Stability against breakup of charges (+2, +1, −1, −1, −1) of masses (3, 3, 2, 1, 1)

Five point charges move in continuous three-dimensional space, with H = Σ pᵢ²/2mᵢ + Σᵢ<ⱼ qᵢqⱼ/rᵢⱼ and ħ = 1. Particles 1 to 5 have charges +2, +1, −1, −1, −1 and masses 3, 3, 2, 1, 1. E is the bottom of the spectrum, at zero total momentum, with identical particles symmetric in space. Labels such as 13 name groups of particles. Is there a bound state, and by how much?

All bounds are rounded outwards (lower ones down, upper ones up), with T and the required −V rounded up. Percentages come from the printed numbers and, except the first trial function's, are rounded down.

By the HVZ theorem the continuum starts at the lowest breakup into two fragments. A trial energy proves binding only against lower bounds on those. A fragment with no attraction counts as 0, and a pair with attraction −g/r and ν = 1/mᵢ + 1/mⱼ has −g²/(2ν). Triples are bounded below by a verified local energy (Barta) or by their pairs, and quadruples by a splitting into triples. Upper bounds come from Gaussians or from their own breakups. Rounded outwards:
13: g = 2, ν = 5/6, energy −2.4
14, 15: g = 2, ν = 4/3, energy −1.5
23: g = 1, ν = 5/6, energy −0.6
24, 25: g = 1, ν = 4/3, energy −0.375
123: [−2.4028, −2.4000], not shown to be below its pair 13
124, 125: [−1.5024, −1.5000], not shown to be below its pair 14
134, 135: [−2.9283, −2.9225], at least 21% below its pair 13
145: [−2.1736, −2.1693], at least 44% below its pair 14
234, 235: [−0.6009, −0.6000], not shown to be below its pair 23
245: [−0.3950, −0.3921], at least 4.5% below its pair 24
1234, 1235: [−3.0046, −2.9225]
1245: [−2.2461, −2.1693]
1345: [−3.0442, −2.9525]
2345: [−0.6784, −0.6000]

The breakups, up to symmetry, are:
fragments | their charges | energy
134 + 25 | 0, 0 | [−3.3033, −3.2975]
1345 + 2 | −1, +1 | [−3.0442, −2.9525]
1234 + 5 | +1, −1 | [−3.0046, −2.9225]
245 + 13 | −1, +1 | [−2.7950, −2.7921]
145 + 23 | 0, 0 | [−2.7736, −2.7693]
123 + 45 | +2, −2 | [−2.4028, −2.4000]
1245 + 3 | +1, −1 | [−2.2461, −2.1693]
234 + 15 | −1, +1 | [−2.1009, −2.1000]
124 + 35 | +2, −2 | [−1.5024, −1.5000]
2345 + 1 | −2, +2 | [−0.6784, −0.6000]
345 + 12 | −3, +3 | 0
The lowest is 134 + 25.

A first trial function is exp(−Σ aᵢⱼrᵢⱼ²), with a₁₃ = 1.6, a₁₄ = a₁₅ = 0.092, a₂₃ = 0.021, a₂₄ = a₂₅ = 0.063 and the rest zero. Its kinetic energy is (3/2)Σaν ≈ (3/2)(1.6 × 5/6 + 2 × 0.092 × 4/3 + 0.021 × 5/6 + 2 × 0.063 × 4/3) ≈ 2.65. Each ⟨1/r⟩ is √(8/(πΩ)), where Ω is the pair's resistance in a network of conductances aᵢⱼ: Ω₁₂ = 10.47, Ω₁₃ = 0.6187, Ω₁₄ = Ω₁₅ = 8.181, Ω₂₃ = 10.82, Ω₂₄ = Ω₂₅ = 10.14, Ω₃₄ = Ω₃₅ = 8.690, Ω₄₅ = 12.90. The potential energy is 2 × 0.4932 − 2 × 2.029 − 4 × 0.5579 − 0.4851 − 2 × 0.5011 + 2 × 0.5413 + 0.4443 ≈ −5.26. The total, about −2.61, is 21% short of −3.3033.

Sums of such Gaussians, symmetrized and with every aᵢⱼ locally optimized as a random search adds terms, under a growing cap on their widths, give in ball arithmetic the upper bounds U. Margins are relative, and rounded down.
Gaussians | U | margin below −3.3033 | below −3.2975 (no proof) | seconds
1 | −2.72 | −17.7% | −17.6% | 0.04
4 | −3.18 | −3.74% | −3.57% | 0.2
12 | −3.31 | 0.202% | 0.379% | 0.8
35 | −3.3586 | 1.67% | 1.85% | 2.2
100 | −3.3704 | 2.03% | 2.21% | 7.2
300 | −3.3726 | 2.09% | 2.27% | 38

U first passes −3.3033 with 12 Gaussians. The system is bound, by at least 0.0693. A separate splitting of H into triples gives E ≥ −3.948, so the binding energy is at most 0.651.

In the last trial state (⟨1/r⟩ is rounded so as to raise the energy, and ⟨r⟩ is uncertified):
pairs | qᵢqⱼ | ⟨1/r⟩ | ⟨r⟩ | ⟨r⟩ of the pair alone
12 | +2 | 0.50552 | 2.47 | –
13 | −2 | 2.2139 | 0.702 | 0.625
14, 15 | −2 | 0.84541 | 1.96 | 1.00
23 | −1 | 0.54113 | 2.47 | 1.25
24, 25 | −1 | 0.63504 | 2.31 | 2.00
34, 35 | +1 | 0.69509 | 2.08 | –
45 | +1 | 0.47433 | 2.81 | –
Its potential energy is thus V ≤ −6.7451, and its kinetic energy is found to be T ≤ 3.0744/m₁ + 0.37198/m₂ + 2.5265/m₃ + 0.48032/m₄ + 0.48032/m₅. For other masses the same state, best dilated, gives E ≤ −V²/(4T). That proves binding if it's below each breakup whose fragments don't have opposite charges, since a 1/r tail binds any that do. For a fragment of three or more, lighter particles keep the lower bound, and ones f times as heavy at worst multiply it by f. For example:
change | T | E ≤ | those breakups ≥ | verdict
m₁ × 0.8 | 3.6289 | −3.134 | −3.304 (134 + 25) | undecided
m₁ × 1.25 | 3.1678 | −3.590 | −4.036 (134 + 25) | undecided
m₂ × 0.8 | 3.4037 | −3.341 | −3.282 (134 + 25) | bound
m₂ × 1.25 | 3.3479 | −3.397 | −3.324 (134 + 25) | bound
m₃ × 0.8 | 3.6885 | −3.083 | −3.304 (134 + 25) | undecided
m₃ × 1.25 | 3.1201 | −3.645 | −4.036 (134 + 25) | undecided
m₄ × 0.8 | 3.4928 | −3.256 | −3.304 (134 + 25) | undecided
m₄ × 1.25 | 3.2767 | −3.471 | −4.036 (134 + 25) | undecided
m₄ and m₅ × 1.25 | 3.1806 | −3.576 | −4.102 (134 + 25) | undecided
At the original masses it's enough that −V ≥ 6.6757 > √(4 × 3.3727 × 3.3033). The repulsions add up to at most 2.876 and can only raise thresholds, so they could all be 2.4% stronger.